Relaxation rate of a kinetically constrained spin chain

In equilibrium the sites of an infinite chain independently hold 0 or 1, with probabilities 1/2 and 1/2. Site i is redrawn at rate 1 in the surroundings 0·11, 1·11 and at rate 2 in the surroundings 0·01, 0·10, 1·00 (the dot is site i), and is frozen otherwise. Bound the generator's gap Δ.

All bounds are rounded outwards (lower ones down, upper ones up). The percentage width comes from the printed bounds.

Minus the generator is H = Σhᵢ, where hᵢ = g(1 − average over site i), and the rate g depends on the context, which is written with a dot for that site. A site with 11 on its right is always mobile, so that string can spread to free any site, and only constants are invariant.

On 2 free sites (in parentheses) between fixed ones, the nonzero blocks of H are
0(00,01,11)01 (and 3 more with this spectrum): [[1,−1,0], [−1,2,−1], [0,−1,1]], eigenvalues 0, 1, 3
0(00,01,10,11)10: [[4,−2,−2,0], [−2,3,0,−1], [−2,0,2,0], [0,−1,0,1]]/2, characteristic polynomial x(2x³ − 10x² + 13x − 4), eigenvalues 0, 0.449, 1.43, 3.12
0(00,01,10,11)11: [[3,−1,−2,0], [−1,2,0,−1], [−2,0,3,−1], [0,−1,−1,2]]/2, characteristic polynomial x(x − 1)(2x² − 8x + 7), eigenvalues 0, 1, (4 − √2)/2, (4 + √2)/2
1(00,01,11)10: [[2,−2,0], [−2,3,−1], [0,−1,1]]/2, characteristic polynomial x(2x² − 6x + 3), eigenvalues 0, (3 − √3)/2, (3 + √3)/2
1(00,01,10,11)11: [[1,−1,0,0], [−1,2,0,−1], [0,0,1,−1], [0,−1,−1,2]]/2, characteristic polynomial x(x − 1)(2x² − 4x + 1), eigenvalues 0, (2 − √2)/2, 1, (2 + √2)/2

On 3 free sites, the slowest blocks of H are
0(000,001,010,011,100,101,110,111)01: [[2,−2,0,0,0,0,0,0], [−2,6,0,−2,0,−2,0,0], [0,0,2,0,0,0,−2,0], [0,−2,0,3,0,0,0,−1], [0,0,0,0,4,−2,−2,0], [0,−2,0,0,−2,4,0,0], [0,0,−2,0,−2,0,4,0], [0,0,0,−1,0,0,0,1]]/2, characteristic polynomial x(x − 1)(2x⁶ − 24x⁵ + 107x⁴ − 219x³ + 205x² − 75x + 8), eigenvalues 0, 0.179, 0.471, 1, 1.48, …
1(000,001,010,011,100,110,111)00: [[2,0,0,0,−2,0,0], [0,2,0,−2,0,0,0], [0,0,2,−2,0,0,0], [0,−2,−2,5,0,0,−1], [−2,0,0,0,4,−2,0], [0,0,0,0,−2,4,−2], [0,0,0,−1,0,−2,3]]/2, characteristic polynomial x(x − 1)(2x⁵ − 20x⁴ + 71x³ − 105x² + 57x − 7), eigenvalues 0, 0.170, 0.819, 1, 2.11, …
1(000,001,011,100,101,110,111)01: [[4,−2,0,−2,0,0,0], [−2,4,−2,0,0,0,0], [0,−2,3,0,0,0,−1], [−2,0,0,6,−2,−2,0], [0,0,0,−2,2,0,0], [0,0,0,−2,0,2,0], [0,0,−1,0,0,0,1]]/2, characteristic polynomial x(x − 1)(2x⁵ − 20x⁴ + 69x³ − 97x² + 51x − 7), eigenvalues 0, 0.208, 0.743, 1, 1.73, …

Upper bounds. A test function Σₓe^(ikx)uₓ gives Δ ≤ f/S, its Dirichlet form over its variance, per site. Below, [w] is 1 where the string w occurs and 0 elsewhere. For u = [000000] at k = 0, f sums probability × rate × |change|² over one direction of each move that contributes: 00000(1→0)01 1/256 × 1 × 4; 00000(1→0)10 1/256 × 1 × 1; 00000(1→0)11 1/256 × 1/2 × 1; 10000(1→0)01 1/256 × 1 × 1; 1(1→0)00000 1/128 × 1 × 1. S is the Fourier sum of the covariances at all distances. The best few distinct bounds from each length of string, with k the best multiple of π/2 or π/3 for each u:
u | mean | covariance at distance 0, 1, … | k | S | f | Δ ≤
[0] | 1/2 | 1/4 | 0 | 1/4 | 1/4 | 1
[10] | 1/4 | 3/16, −1/16 | π | 5/16 | 11/32 | 11/10
[11] | 1/4 | 3/16, 1/16 | 0 | 5/16 | 9/32 | 9/10
[000] | 1/8 | 7/64, 3/64, 1/64 | 0 | 15/64 | 17/64 | 17/15
[010] | 1/8 | 7/64, −1/64, 1/64 | π | 11/64 | 11/64 | 1
[0000] | 1/16 | 15/256, 7/256, 3/256, 1/256 | 0 | 37/256 | 17/128 | 34/37
[00000] | 1/32 | 31/1024, 15/1024, 7/1024, 3/1024, … | 0 | 83/1024 | 17/256 | 68/83
[000000] | 1/64 | 63/4096, 31/4096, 15/4096, 7/4096, … | 0 | 177/4096 | 17/512 | 136/177
Optimizing u on 2, 3, 7, 9 sites (2, 4, 64, 256 parameters, 0.3 s) gives Δ ≤ 0.897, 0.813, 0.517, 0.484 at k = 0, 17π/48, 13π/24, 0.

Lower bounds. Let εₘ be the least nonzero level of m consecutive terms with the worst fixed boundary. Terms more than 2 apart commute, so their products are ≥ 0, and ‖h‖ ≤ 2. Squaring the block and adding its translates, as Knabe did, then gives Δ ≥ (mεₘ − 2² × 2)/(m − 2), which no length below makes positive. More flexibly, a semidefinite program makes Σᵢⱼhᵢhⱼ/(m − |i − j|) − γΣhᵢ/m + Y⊗1 − 1⊗Y ≥ 0 on the block, where Y acts on the excited states of m − 1 terms, within each class of strings that they connect. Over all translates Y cancels and only distant products are missing, so H² ≥ γH and Δ ≥ γ.
m | largest matrix | εₘ ≥ | that boundary | unknowns in Y | γ | seconds
3 | 8 | 0.1704 | 1…00 | 33 | fails (≈ −1.2) | 0.02
4 | 16 | 0.1447 | 1…00 | 196 | fails (≈ −0.19) | 0.04
5 | 32 | 0.1084 | 1…00 | 915 | 0.0537 | 0.5
6 | 64 | 0.1020 | 1…00 | 3906 | 0.0553 | 13
7 | 128 | 0.0943 | 1…00 | – | not run | 0.09
8 | 256 | 0.0881 | 1…00 | – | not run | 0.5

What mattered at m = 5. Each version of that inequality is limited by a worst block state (uncertified), whose products at distance 0, 1, … add up to about the best γ, in units of its energy. With Y = 0 it has 32, 17, 30, 11, 10% of its energy on successive terms, whereas Y forces equal shares.
version | % of its energy in the leading contexts | products by distance | γ
Y = 0 | 1·00: 42, 1·11: 33, 0·10: 14, 0·01: 9, the rest: 2 | 1.655, −0.447, −1.741, 0.055, 0.019 | none
no products beyond distance 2 | 1·00: 31, 0·01: 29, 0·10: 19, 1·11: 13, the rest: 8 | 1.791, −0.790, −1.251 | none
full | 1·00: 79, 0·10: 9, 1·11: 8, 0·11: 3, the rest: 1 | 1.8834, −1.7652, −0.1946, 0.1184, 0.0117 | 0.0537

So 0.0553 ≤ Δ ≤ 0.484, a width of 89% of the upper bound.